The spin of four strongly repelling electrons on a hexagonal antiprism

The 12 sites have one orbital each, and the 24 bonds are 1–2–…–12, 1–3, 1–11, 1–12, 2–4, 2–12, 3–5, 4–6, 5–7, 6–8, 7–9, 8–10, 9–11 and 10–12. The Hamiltonian is H = −t Σ hᵢⱼ + U Σ nᵢ↑nᵢ↓, where hᵢⱼ = Σσ (c†ᵢσ cⱼσ + h.c.) hops along a bond. Here t = −1, so energies are in units of |t|.

This finite Hubbard model holds four electrons, and E(S) is its lowest energy with total spin S. Which spin does the ground state have at large U, and from which U on can that be proved?

Each U that suffices for the proof is rounded up (after a tiny safety margin that can shift even round values).

The one-electron levels are −2 (four times), −0.7321 (twice), 0 (three times), 2.7321 (twice) and 4. The fully polarized state fills the lowest four, for an energy of −8.0000 at any U. Let T be the hopping, P project on states with no doubly occupied site, and Q = 1 − P. At U = ∞ only PTP is left.

S | multiplets in P | in Q | lowest of T | lowest of PTP
0 | 990 | 726 | −8.0000 | −7.5046
1 | 1485 | 660 | −8.0000 | −7.5380
2 | 495 | 0 | −8.0000 | −8.0000

The quintet wins at U = ∞, and since that state feels no repulsion, its energy E* ≈ −8.0000 is an upper bound at every U. For another spin, let γ be the height of PTP above E*, and κ the depth of T below E*, so that Q(H − E*)Q ≥ U − κ. With B = QTP, the Schur complement shows that this spin lies above E* once U > κ + ‖B(PTP − E*)⁻¹B†‖, and more crudely once U > κ + ‖B‖²/γ. For S = 0 the crude value is about 0.0000 + 30.33/0.4954. Keeping all of QHQ gives the exact U at which the spin passes E*. Each value is rounded up and verified (9.9 s in all), and covers every larger U.

S | κ | γ | ‖B‖² | U that suffices: crude | with the resolvent | with all of QHQ
0 | 0.0000 | 0.4954 | 30.33 | 61.3 | 4.37 | 0.01
1 | 0.0000 | 0.4620 | 18.20 | 39.4 | 4.13 | 0.01

So the ground state is a quintet for every U ≥ 0.01. The four electrons all fit in the lowest, degenerate level, so κ = 0 and reversing a spin can gain no hopping energy. Each other spin starts at or above E* and is concave in U, so it lies above E* for every U > 0. This is flat-band ferromagnetism. Uncertified values of E(S) − E*, for the spins that depend on U, are:

U | S = 0 | S = 1
0.5 | 0.071 | 0.072
1 | 0.124 | 0.127
2 | 0.199 | 0.203
5 | 0.310 | 0.310
10 | 0.381 | 0.373

Other electron numbers N < 12 go the same way, where no spin has over 2600 multiplets. Near ties at U = ∞ are left undecided.

N | E* | other S | κ | γ | ‖B‖² | U with the resolvent | with all of QHQ
2 | −4.000 (S = 0 or 1, within 0.01) | – | – | – | – | – | –
3 | −6.0000 (S = 3/2) | 1/2 | 0.0000 | 0.2339 | 16.86 | 4.26 | 0.01